Two-electron density-matrix bounds for thionitrous acid (HSNO) with its H–S–N–O dihedral at 90°, (6e, 6o)

The model geometry is planar Cs, with these bond lengths in Å: N–S 1.87; N–O 1.16; S–H 1.35. Angles: O–N–S 116°, H–S–N 90°. Dihedral: H–S–N–O 180°. From there the two halves turn rigidly about N–S, until the dihedral H–S–N–O is 90°. H is the Coulomb Hamiltonian of 6 electrons in the 6 natural orbitals of a singlet CASSCF/cc-pVDZ solution, with 13 inner orbitals kept full. This finite model is defined by its integrals in double precision, and its lower bounds say nothing about the continuum.

Orbitals (main atomic weights):
1: σ(S–H); S 3p 56%, H 1s 40%
2: σ(N–S); N 2p 50%, S 3p 45%
3: π(N–O); O 2p 56%, N 2p 42%
4: π*(N–O); N 2p 55%, O 2p 43%
5: σ*(N–S); S 3p 46%, N 2p 37%
6: σ*(S–H); H 1s 51%, S 3p 37%

The determinant Φ with occupations |222000⟩ lies at −527.3129 hartree. E is H's lowest singlet eigenvalue, in millihartree (mEh) from there, and −E will be called the correlation energy. How closely does each positivity condition bound E, and what does it forbid?

Energy bounds are rounded outwards (lower ones down, upper ones up). The gaps and percentages that follow come from the printed numbers, and are rounded down where marked ≥.

⟨H⟩ is linear in the one- and two-electron density matrices (the moments), so its minimum under conditions that every state obeys is a lower bound, here certified in interval arithmetic. The minimizing moments are called the optimum. With annihilators a, occupations n = a†a and their total N, ⟨B†B⟩ ≥ 0 for any linear combination B of monomials aa (D), a†a† (Q) or a†a (G). For aaa (T1) or a†aa (T2), the three-electron terms cancel in ⟨B†B + BB†⟩ ≥ 0. The moments are spin-invariant, and obey the sum rules ⟨X(N − 6)⟩ = ⟨XS_z⟩ = 0 for X = 1 or a†a. So the 6 electrons form 6 singlet and 9 triplet pairs, as do the 6 holes. The 372 distinct moments fill blocks of these sizes.
operators | size
D, Q, spin 0 | 21
D, Q, spin 1 | 15
G, spin 0 | 36
G, spin 1 | 36
T1, spin 1/2 | 70
T1, spin 3/2 | 20
T2, spin 1/2 | 216
T2, spin 3/2 | 90

H couples Φ by V = 199 mEh to a function with occupations |220200⟩ that lies Δ = 821 above it, so those two alone reach about Δ/2 − √(V² + Δ²/4) = −46. Full CI (175 singlet functions) gives a state Ψ with the leading weights |222000⟩ 0.910, |220200⟩ 0.046, |202020⟩ 0.025, |022002⟩ 0.0096, |211110⟩ 0.0029, |200220⟩ 0.0015 and occupations 1.976, 1.940, 1.900, 0.101, 0.060, 0.024. Ψ proves E ≤ −95.1160 and is numerically exact, so a lower bound's gap to that is its own slack. Among cheaper upper bounds, CISD (55 functions) gives −90.2, CISDT (120 functions) gives −90.5 and CISDTQ (165 functions) gives −95.056.

In the ladder, Pauli caps each spin orbital at one electron. An eigenvalue is the least value of a condition's mean square over B with coefficients of norm 1, and the last column has those below −10⁻⁵ of the next two conditions, at each optimum.
conditions | E ≥ | gap | gap over −E | seconds | eigenvalues
D | −1923 | 1827.884 | 1922% | 0.06 | Q −2.0, G −6.0
D+Pauli | −1430 | 1334.884 | 1403% | 0.06 | Q −1.0, G −2.9
DQ | −419 | 323.884 | 341% | 0.08 | G −2.0, T1 −0.50
DG | −101.52 | 6.404 | 6.7% | 0.2 | Q −0.036, T1 −0.034
DQG | −100.24 | 5.124 | 5.4% | 0.2 | T1 −0.0076, T2 −0.011
DQG+T1 | −96.027 | 0.911 | 0.96% | 0.3 | T2 −0.0029
DQG+T2 | −95.2613 | 0.1453 | 0.15% | 1.6 | T1 −0.00001
DQG+T1+T2 | −95.2593 | 0.1433 | 0.15% | 1.7 | –

D alone lets orbital 1 [σ(S–H)] hold 2.97 electrons, and Pauli closes 27% of the D gap.

The D+Pauli optimum violates Q, for example on orbital 3 [π(N–O)]. For B = a†₃↑a†₃↓, B†B = (1−n₃↑)(1−n₃↓) = 1 − n₃↑ − n₃↓ + n₃↑n₃↓ has the mean 0.048 in Ψ, but −0.987 in that optimum. In all, Q closes 76% of the D+Pauli gap. Imposing this inequality alone gives E ≥ −1238, or 19% of the gain from Q.

The DQ optimum violates G, for example on orbitals 1 [σ(S–H)], 2 [σ(N–S)], 3 [π(N–O)] and 4 [π*(N–O)]. Take B₁ = a†₂↓a₄↓ and B₂ = a†₁↑a₃↑.
rounded mean of | Ψ | DQ
B₁†B₁ = (1−n₂↓)n₄↓ = n₄↓ − n₂↓n₄↓ | 0.002 | 0.006
B₂†B₂ = (1−n₁↑)n₃↑ = n₃↑ − n₁↑n₃↑ | 0.012 | −0.048
B₁†B₂ = a†₄↓a₂↓a†₁↑a₃↑ = −a†₁↑a†₄↓a₃↑a₂↓ | 0.000 | −0.616
The last column's −0.048 for B₂ is already impossible, and the cross term makes it worse. For B = B₁ + B₂, ⟨B†B⟩ = 0.006 − 0.048 − 2×0.616 = −1.274, against 0.014 in Ψ. In all, G closes 98% of the DQ gap. Imposing this 2×2 block alone gains next to nothing. All of G on these 4 orbitals gives E ≥ −331, or 28% of the gain from G.

The DG optimum violates Q, for example on orbitals 2 [σ(N–S)], 3 [π(N–O)] and 4 [π*(N–O)]. Take B₁ = a†₄↑a†₄↓, B₂ = a†₃↑a†₃↓ and B₃ = a†₂↑a†₂↓.
rounded mean of | Ψ | DG
B₁†B₁ = (1−n₄↑)(1−n₄↓) = 1 − n₄↑ − n₄↓ + n₄↑n₄↓ | 0.947 | 0.946
B₂†B₂ = (1−n₃↑)(1−n₃↓) = 1 − n₃↑ − n₃↓ + n₃↑n₃↓ | 0.048 | 0.050
B₃†B₃ = (1−n₂↑)(1−n₂↓) = 1 − n₂↑ − n₂↓ + n₂↑n₂↓ | 0.027 | 0.028
B₁†B₂ = a₄↓a₄↑a†₃↑a†₃↓ = a†₃↑a†₃↓a₄↓a₄↑ | −0.214 | −0.218
B₁†B₃ = a₄↓a₄↑a†₂↑a†₂↓ = a†₂↑a†₂↓a₄↓a₄↑ | −0.009 | −0.041
B₂†B₃ = a₃↓a₃↑a†₂↑a†₂↓ = a†₂↑a†₂↓a₃↓a₃↑ | 0.003 | −0.012
For B = B₁ + 3B₂ + 2B₃, the last column gives ⟨B†B⟩ = 0.946 + 9×0.050 + 4×0.028 − 6×0.218 − 4×0.041 − 12×0.012 = −0.108, against 0.203 in Ψ. In all, Q closes 20% of the DG gap. Imposing this 3×3 block alone gives E ≥ −101.32, or 16% of the gain from Q. All of Q on these 3 orbitals gives E ≥ −101.29, or 18% of that gain.

The DQG optimum violates T1, for example on orbitals 2 [σ(N–S)], 3 [π(N–O)], 4 [π*(N–O)] and 5 [σ*(N–S)]. Take B₁ = a₅↓a₅↑a₃↑ and B₂ = a₅↑a₄↓a₂↑ (braces are anticommutators).
rounded mean of | Ψ | DQG
{B₁†, B₁} = n₃↑n₅↑n₅↓ + (1−n₃↑)(1−n₅↑)(1−n₅↓) = 1 − n₃↑ − n₅↑ − n₅↓ + n₃↑n₅↑ + n₃↑n₅↓ + n₅↑n₅↓ | 0.0728 | 0.0686
{B₂†, B₂} = n₂↑n₄↓n₅↑ + (1−n₂↑)(1−n₄↓)(1−n₅↑) | 0.0013 | −0.0003
{B₁†, B₂} = −[n₅↑ + (1−n₅↑)]a†₃↑a†₅↓a₄↓a₂↑ = −a†₃↑a†₅↓a₄↓a₂↑ | 0.0077 | 0.0141
The last column's −0.0003 for B₂ is already impossible, and the cross term makes it worse. For B = B₁ − 3B₂, ⟨B†B + BB†⟩ = 0.0686 − 9×0.0003 − 6×0.0141 = −0.0187, against 0.0383 in Ψ. In all, T1 closes 82% of the DQG gap. Imposing this 2×2 block alone gives E ≥ −100.06, or 4.3% of the gain from T1. All of T1 on these 4 orbitals gives E ≥ −98.68, or 37% of that gain.

The DQG optimum violates T2, for example on orbitals 2 [σ(N–S)], 3 [π(N–O)], 4 [π*(N–O)] and 5 [σ*(N–S)]. Take B₁ = a†₄↓a₅↓a₅↑ and B₂ = a†₃↑a₅↑a₂↑.
rounded mean of | Ψ | DQG
{B₁†, B₁} = (1−n₄↓)n₅↑n₅↓ + n₄↓(1−n₅↑)(1−n₅↓) = n₄↓ − n₄↓n₅↑ − n₄↓n₅↓ + n₅↑n₅↓ | 0.073 | 0.070
{B₂†, B₂} = n₂↑(1−n₃↑)n₅↑ + (1−n₂↑)n₃↑(1−n₅↑) | 0.001 | 0.000
{B₁†, B₂} = −[n₅↑ + (1−n₅↑)]a†₃↑a†₅↓a₄↓a₂↑ = −a†₃↑a†₅↓a₄↓a₂↑ | 0.008 | 0.014
In the last column B₂ has a mean square of about zero, which by Cauchy–Schwarz leaves no room for such a cross term. For B = B₁ − 4B₂, ⟨B†B + BB†⟩ = 0.070 + 16×0.000 − 8×0.014 = −0.042, against 0.025 in Ψ. In all, T2 closes 97% of the DQG gap. Imposing this 2×2 block alone gives E ≥ −100.06, or 3.6% of the gain from T2. All of T2 on these 4 orbitals gives E ≥ −98.63, or 32% of that gain.

T2 closes 84% of the DQG+T1 gap. Its eigenvalue −0.0029 at that optimum belongs to B = 0.51 n₄↑a₃↑ + 0.49 n₄↓a₃↑ − 0.38 n₃↓a₃↑ − 0.30 a†₃↓a₄↓a₄↑ − 0.18 a†₃↓a₄↓a₃↑ + …

The optima's moments, here and above, are uncertified. In this selection, n with no arrow counts both spins.
rounded mean of | Ψ | DQG+T1+T2 | DQG+T1 | DQG | DQ
n₁ | 1.976 | 1.976 | 1.975 | 1.974 | 1.000
n₂ | 1.940 | 1.940 | 1.938 | 1.934 | 1.000
n₃ | 1.900 | 1.899 | 1.898 | 1.896 | 1.000
n₄ | 0.101 | 0.102 | 0.103 | 0.104 | 1.000
n₅ | 0.060 | 0.060 | 0.061 | 0.066 | 1.000
n₆ | 0.024 | 0.024 | 0.024 | 0.026 | 1.000
a†₄↑a†₄↓a₃↓a₃↑ | −0.214 | −0.214 | −0.215 | −0.218 | 0.004
a†₅↑a†₅↓a₂↓a₂↑ | −0.162 | −0.162 | −0.163 | −0.165 | −0.032
a†₆↑a†₆↓a₁↓a₁↑ | −0.102 | −0.102 | −0.102 | −0.105 | −0.015

So −95.2593 ≤ E ≤ −95.1160. CISD provably holds at least 90.2/100.24 ≥ 89.9% of the correlation energy by DQG, and 90.2/95.2593 ≥ 94.6% by DQG+T1+T2.